Ising model on the AlB₂-type lattice, with J₁, J₂, J₃, J₃′, J₄′ and J₄″

The infinite AlB₂-type lattice consists of the integer points (x, y, z) with z even and x − y divisible by 3 (type A), or z odd and x − y not divisible by 3 (type B), with metric R² = 2x² + 2xy + 2y² + z². Each site has a spin σ = ±1, and H = Σ J σᵢσⱼ, counting each pair once, with couplings labelled by symmetry class.

class | R² | example | pairs per site
1 | 2 | (1,0,1) to (0,1,1), B–B | 1
2 | 3 | (0,0,0) to (1,0,1), A–B | 4
3 | 4 | (1,0,−1) to (1,0,1), B–B | 2/3
3′ | 4 | (0,0,0) to (0,0,2), A–A | 1/3
4′ | 6 | (2,0,1) to (0,1,1), B–B, Δz = 0 | 2
4″ | 6 | (0,0,0) to (1,1,0), A–A | 1

Bound the ground-state energy per site, E₀, for (J₁, J₂, J₃, J₃′, J₄′, J₄″) = (−8, 3, −3, −3, 6, 1), (3, −1, 2, −2, 1, 1), (4, 2, 2, −2, 1, 1) and (−8, 1, 7, −8, −6, 2).

With spatial averages C = ⟨σᵢσⱼ⟩, the energy per site is E = J₁C₁ + 4J₂C₂ + (2/3)J₃C₃ + (1/3)J₃′C₃′ + 2J₄′C₄′ + J₄″C₄″. An inequality that holds in every state of a small cluster can be averaged over all the cluster's symmetry images. That makes it a linear constraint on these moments in any configuration, periodic or not. Below, a, b, c, … are the values on a cluster's sites, in order, and brackets give the classes of their pairs. Each step adds a constraint that the last optimum violates, and minimizes E again. The steps were picked from a wider search, with the final certificate known.

For (−8, 3, −3, −3, 6, 1), E = −8C₁ + 12C₂ − 2C₃ − C₃′ + 12C₄′ + C₄″. Term by term, E ≥ −36 at the moments (C₁, C₂, C₃, C₃′, C₄′, C₄″) = (1, −1, 1, 1, −1, −1).
On the right triangle a (0,0,0), b (−1,0,1), c (0,1,1) [ab, ac in class 2; bc in 4′], ⟨(a+b+c)²⟩ = 3 + 4C₂ + 2C₄′ ≥ 1, as the sum is odd, so L₁ = 1 + 2C₂ + C₄′ ≥ 0. It was −2 at the last optimum; now linear programming gives E ≥ −24 at (1, 0, 1, 1, −1, −1).
On the triangle a (1,0,1), b (2,0,1), c (0,1,1) [ab, ac in 1; bc in 4′], (b+c−a)² ≥ 1 gives L₂ = 1 − 2C₁ + C₄′ ≥ 0. It was −2; now E ≥ −16 at (0, 0, 1, 1, −1, −1).
On (2,0,1), (0,1,1), (1,2,1) [all pairs in class 4′], (a+b+c)² ≥ 1 gives L₃ = 1 + 3C₄′ ≥ 0. It was −2; now E ≥ −44/3 at (1/3, −1/3, 1, 1, −1/3, −1).
On (0,0,0), (1,1,0), (1,0,1) [ac, bc in 2; ab in 4″], (a+b+c)² ≥ 1 gives L₄ = 1 + 2C₂ + C₄″ ≥ 0. It was −2/3; now E ≥ −14 at (1/3, −1/3, 1, 1, −1/3, −1/3).
The certificate is E + 14 = 5L₁ + 4L₂ + L₃ + L₄ + 2(1 − C₃) + (1 − C₃′), in which no term is negative. From above, a search of periodic cells suggests σ = −1 only where y + 2z ≡ 0, 1 mod 4 (12-site cell). Per cell 4 of 12, 32 of 48, 0 of 8, 0 of 4, 16 of 24 and 8 of 12 pairs are antiparallel, which matches the optimum, so E₀ = −14.
Relative to the ordering energy (a uniformly random configuration’s energy minus this one’s), 14, the gap went 157%, 71%, 14%, 4.8%, 0, and dropping one constraint reopens it to 48% (L₁), 38% (L₂), 14% (L₃) or 4.8% (L₄). For general couplings the multipliers are 2J₂ − J₄″ on L₁, −J₁/2 on L₂, (J₁ − 4J₂ + 4J₄′ + 2J₄″)/6 on L₃, J₄″ on L₄, −2J₃/3 on (1 − C₃) and −J₃′/3 on (1 − C₃′). Varying J₂ alone, the proof holds for 1/2 ≤ J₂ ≤ 9/2. Above 9/2 the structure is beaten by σ = +1 on type A and σ = −1 on type B, with moments (1, −1, 1, 1, 1, 1).

For (3, −1, 2, −2, 1, 1), E = 3C₁ − 4C₂ + (4/3)C₃ − (2/3)C₃′ + 2C₄′ + C₄″. With L₁ to L₄, E ≥ −32/3 at (−1, 1, −1, 1, −1/3, −1).
On (0,0,0), (1,0,1), (0,1,1) [bc in 1; ab, ac in 2], (b+c−a)² ≥ 1 gives L₅ = 1 + C₁ − 2C₂ ≥ 0. It was −2; now E ≥ −20/3 at (−1, 0, −1, 1, −1/3, −1).
On the sites of L₂, (a+b+c)² ≥ 1 gives L₆ = 1 + 2C₁ + C₄′ ≥ 0. It was −4/3; now E ≥ −6 at (−1/3, 1/3, −1, 1, −1/3, −1).
On (1,0,−1), (0,0,0), (1,0,1) [ab, bc in 2; ac in 3], (a−b+c)² ≥ 1 gives L₇ = 1 − 2C₂ + C₃ ≥ 0. It was −2/3; now E ≥ −46/9 at (−1/3, 1/3, −1/3, 1, −1/3, −1).
On (2,−1,0), (0,0,0), (1,1,0) [all pairs in class 4″], (a+b+c)² ≥ 1 gives L₈ = 1 + 3C₄″ ≥ 0. It was −2; now E ≥ −40/9 at (−1/3, 1/3, −1/3, 1, −1/3, −1/3).
On a (1,0,−1), b (2,−1,0), c (0,0,0), d (1,1,0), e (1,0,1) [ab, ac, ad, be, ce, de in 2; ae in 3; bc, bd, cd in 4″], ⟨(b+c+d−a−e)²⟩ = 5 − 12C₂ + 2C₃ + 6C₄″ ≥ 1, so L₉ = 2 − 6C₂ + C₃ + 3C₄″ ≥ 0. It was −4/3; now E ≥ −4 at (−1/3, 1/3, −1/3, 1, −1/3, 1/9).
The certificate is E + 4 = (1/6)L₃ + (3/2)L₆ + L₇ + (1/3)L₉ + (2/3)(1 − C₃′). Take σ = −1 only at (0,0,0), (1,0,1), (0,1,1), (0,0,2), (2,0,3), (0,2,3), with periods (1,1,0), (0,0,4), (3,−3,0) (12-site cell). Per cell 8 of 12, 24 of 48, 8 of 8, 0 of 4, 16 of 24 and 8 of 12 pairs are antiparallel, and the moments are (−1/3, 0, −1, 1, −1/3, −1/3), so E₀ = −4.
Relative to the ordering energy, 4, the gap went 167%, 67%, 50%, 28%, 11%, 0, and dropping one constraint reopens it to 8.3% (L₃), 50% (L₆), 17% (L₇) or 11% (L₉). The simpler choice of σ = −1 only where 2x + 2y + z ≡ 0, 1 mod 4 (6-site cell) has moments (−1/3, 0, −1, −1, −1/3, −1/3), so the certificate's nonzero term is 1 − C₃′ = 2, and it lies (2/3)·2 = 4/3 above the lower bound.

For (4, 2, 2, −2, 1, 1), E = 4C₁ + 8C₂ + (4/3)C₃ − (2/3)C₃′ + 2C₄′ + C₄″. With L₁ to L₉, E ≥ −11 at (−1, −1, −1, 1, 1, 1).
On the sites of L₅, (a+b+c)² ≥ 1 gives L₁₀ = 1 + C₁ + 2C₂ ≥ 0. It was −2; now E ≥ −7 at (−1/3, −1/3, −1, 1, −1/3, −1/3).
On the sites of L₇, (a+b+c)² ≥ 1 gives L₁₁ = 1 + 2C₂ + C₃ ≥ 0. It was −2/3; now E ≥ −55/9 at (−1/3, −1/3, −1/3, 1, −1/3, −1/3).
On the sites of L₉, ⟨(a+b+c+d+e)²⟩ = 5 + 12C₂ + 2C₃ + 6C₄″ ≥ 1, so L₁₂ = 2 + 6C₂ + C₃ + 3C₄″ ≥ 0. It was −4/3; now E ≥ −17/3 at (−1/3, −1/3, −1/3, 1, −1/3, 1/9).
On a (2,−1,0), b (0,0,0), c (1,1,0), d (1,−1,1), e (1,0,1), f (2,0,1), g (0,1,1) [de, ef, eg in 1; ad, ae, af, bd, be, bg, ce, cf, cg in 2; df, dg, fg in 4′; ab, ac, bc in 4″; ag, bf, cd in a further class 6, with R² = 9], ⟨(a+b−c+2d+2e+f+g)²⟩ = 13 + 16C₁ + 12C₂ + 10C₄′ − 2C₄″ ≥ 1, so L₁₃ = 6 + 8C₁ + 6C₂ + 5C₄′ − C₄″ ≥ 0. It was −4/9; now E ≥ −281/51 at (−7/17, −5/17, −7/17, 1, −3/17, 1/17).
On a (1,0,−1), b (0,1,−1), c (0,0,0), d (1,1,0), e (1,−1,1), f (1,0,1), g (2,0,1), k (0,1,1), add these lines, whose means follow the arrows:
  4fk + ef + fg → 6C₁
  3(cf + ck + df + dk) + 2(bc + bd) + ac + ad → 18C₂
  2bk → 2C₃
  eg + ek + gk → 3C₄′
  3cd → 3C₄″
  2bf − (ae + ag) → 0, in a further class 4, with R² = 6
Over 2⁸ states the least sum is −8, so L₁₄ = 8 + 6C₁ + 18C₂ + 2C₃ + 3C₄′ + 3C₄″ ≥ 0. It was −16/17; now E ≥ −57/11 at (−5/11, −3/11, −5/11, 1, −1/11, 3/11).
On the sites of L₁₄, add:
  10fk + 6ab + 4(ef + fg) → 24C₁
  3(ac + ad + bc + bd + cf + ck + df + dk) → 24C₂
  6bk + 2af → 8C₃
  4(eg + ek + gk) → 12C₄′
  6bf + 2ak − 4(ae + ag) → 0, in class 4
Over 2⁸ states the least sum is −20, so L₁₅ = 5 + 6C₁ + 6C₂ + 2C₃ + 3C₄′ ≥ 0. It was −6/11; now E ≥ −5 at (−5/9, −2/9, −1/3, 1, 1/9, −1/9).
The certificate is E + 5 = (1/3)L₁₄ + (1/3)L₁₅ + (2/3)(1 − C₃′). Take σ = −1 only at (0,0,0), (2,0,1), (0,1,1), (3,1,1), (0,2,1), (1,2,1), (0,4,1), (0,5,1), (0,0,2), (1,0,3), (0,2,3), (1,3,3), with periods (0,0,4), (2,2,0), (−2,4,2) (24-site cell). Per cell 18 of 24, 60 of 96, 12 of 16, 0 of 8, 20 of 48 and 12 of 24 pairs are antiparallel, and the moments are (−1/2, −1/4, −1/2, 1, 1/6, 0), so E₀ = −5.
Relative to the ordering energy, 5, the gap went 120%, 40%, 22%, 13%, 10%, 3.6%, 0, and dropping one constraint reopens it to 6.7% (L₁₄) or 3.6% (L₁₅). The simpler choice of σ = −1 only where x + y ≡ 0 mod 2 (6-site cell) has moments (−1/3, −1/3, 1, 1, −1/3, −1/3), so the certificate's nonzero term is L₁₅ = 2, and it lies (1/3)·2 = 2/3 above the lower bound.

For (−8, 1, 7, −8, −6, 2), E = −8C₁ + 4C₂ + (14/3)C₃ − (8/3)C₃′ − 12C₄′ + 2C₄″. With L₁ to L₁₅, E ≥ −28 at (1, 0, −1, 1, 1, −1/3).
The certificate is E + 28 = (2/3)L₁₂ + 8(1 − C₁) + 4(1 + C₃) + (8/3)(1 − C₃′) + 12(1 − C₄′). Take σ = −1 only at (0,0,0), (1,0,1), (2,0,1), (0,1,1), (0,2,1), (0,0,2), with periods (1,1,0), (0,0,4), (3,−3,0) (12-site cell). Per cell 0 of 12, 24 of 48, 8 of 8, 0 of 4, 0 of 24 and 8 of 12 pairs are antiparallel, which matches the optimum, so E₀ = −28.
For general couplings the multipliers are 2J₂ − J₄″ on L₁₁, J₄″/3 on L₁₂, −J₁ on (1 − C₁), (2J₃ + 2J₄″ − 6J₂)/3 on (1 + C₃), −J₃′/3 on (1 − C₃′) and −2J₄′ on (1 − C₄′). Varying J₃ alone, the proof holds for J₃ ≥ 1. Below 1 the structure is beaten by σ = +1 on type A and σ = −1 on type B, with moments (1, −1, 1, 1, 1, 1).

The searches whose results were kept took 1 s.